Local energies for Rydberg atoms with blockade on an open chain of four sites

The bonds ⟨ij⟩ are 1–2, 2–3, 3–4. Each atom is 0 or 1 (excited, at energy δ), and bonded atoms are never both excited. Each allowed flip has amplitude −g. Enclose the lowest eigenvalue E₀ for
  (a) g = 1 on sites 1, 4 and 2 elsewhere; δ = −6
  (b) g = 2 on sites 1, 4 and 1 elsewhere; δ = 0 on sites 1, 4 and 4 elsewhere

Bounds are rounded outwards (lower ones down, upper ones up). Percentages come from the rounded numbers as printed.

(a) No off-diagonal element is positive, so by Perron–Frobenius some ground state is nonnegative and has every symmetry. Up to the site permutation (1 4)(2 3), the amplitudes (with their weights) are ψ₁ on 0000 (1), ψ₂ on 1000 (2), ψ₃ on 0100 (2), ψ₄ on 1010 (2), ψ₅ on 1001 (1). The weight w counts the configurations that share an amplitude. H is symmetric for the squared norm Σ wψ², and ⟨H⟩ = Σ wψ(Hψ)/Σ wψ². On the amplitudes, H acts as
  (Hψ)₁ = −2ψ₂ − 4ψ₃
  (Hψ)₂ = −ψ₁ − 6ψ₂ − 2ψ₄ − ψ₅
  (Hψ)₃ = −2ψ₁ − 6ψ₃ − ψ₄
  (Hψ)₄ = −2ψ₂ − ψ₃ − 12ψ₄
  (Hψ)₅ = −2ψ₂ − 12ψ₅
The row sums are −6, −10, −9, −15, −14, so E₀ ≥ −15 (Gershgorin).

For any positive ψ, the lowest level is a weighted average of the entry-by-entry ratios Hψ/ψ, as the overlap of ψ with that nonnegative ground state shows. So the least ratio is a lower bound (Barta), while ⟨H⟩ is an upper bound. ψ = (1, 2, 1, 4, 4) gives Hψ = (−8, −25, −12, −53, −52), with ratios −8, −12.5, −12, −13.25, −13. The least gives E₀ ≥ −53/4 = −13.25, and ⟨H⟩ = (−8 − 100 − 24 − 424 − 208)/(1 + 8 + 2 + 32 + 16) = −764/59 ≤ −12.9491.

ψ = (2, 7, 3, 16, 14) gives Hψ = (−26, −90, −38, −209, −182), with ratios of about −13, −12.86, −12.67, −13.06, −13. The least gives E₀ ≥ −209/16 = −13.0625, and ⟨H⟩ = (−52 − 1260 − 228 − 6688 − 2548)/(4 + 98 + 18 + 512 + 196) = −898/69 ≤ −13.0144.

ψ = (11, 38, 16, 90, 75) gives Hψ = (−140, −494, −208, −1172, −976), with ratios of about −12.73, −13, −13, −13.02, −13.01. The least gives E₀ ≥ −586/45 ≥ −13.0223, and ⟨H⟩ = (−1540 − 37544 − 6656 − 210960 − 73200)/(121 + 2888 + 512 + 16200 + 5625) ≤ −13.0158.

Hence −13.0223 ≤ E₀ ≤ −13.0158, a gap of 0.64% of the trial energy's depth below the best unsymmetrized configuration (at −12). Numerically (uncertified) E₀ ≈ −13.01592, so the lower bound has 98% of the slack.

(b) Now
  (Hψ)₁ = −4ψ₂ − 2ψ₃
  (Hψ)₂ = −2ψ₁ − ψ₄ − 2ψ₅
  (Hψ)₃ = −ψ₁ + 4ψ₃ − 2ψ₄
  (Hψ)₄ = −ψ₂ − 2ψ₃ + 4ψ₄
  (Hψ)₅ = −4ψ₂
The row sums are −6, −5, 1, 1, −4, so E₀ ≥ −6.

ψ = (6, 6, 1, 1, 6) gives Hψ = (−26, −25, −4, −4, −24), with ratios of about −4.33, −4.17, −4, −4, −4. The least gives E₀ ≥ −13/3 ≥ −4.3334, and ⟨H⟩ = (−156 − 300 − 8 − 8 − 144)/(36 + 72 + 2 + 2 + 36) = −154/37 ≤ −4.1621.

ψ = (20, 19, 4, 4, 18) gives Hψ = (−84, −80, −12, −11, −76), with ratios of about −4.2, −4.21, −3, −2.75, −4.22. The least gives E₀ ≥ −38/9 ≥ −4.2223, and ⟨H⟩ = (−1680 − 3040 − 96 − 88 − 1368)/(400 + 722 + 32 + 32 + 324) = −3136/755 ≤ −4.1536.

ψ = (80, 77, 13, 13, 74) gives Hψ = (−334, −321, −54, −51, −308), with ratios of about −4.175, −4.17, −4.15, −3.92, −4.16. The least gives E₀ ≥ −4.175, and ⟨H⟩ = (−26720 − 49434 − 1404 − 1326 − 22792)/(6400 + 11858 + 338 + 338 + 5476) ≤ −4.1653.

Hence −4.175 ≤ E₀ ≤ −4.1653, a gap of 0.23% of the trial energy's depth below the best unsymmetrized configuration (at 0). Numerically E₀ ≈ −4.16545, so the lower bound has 98% of the slack.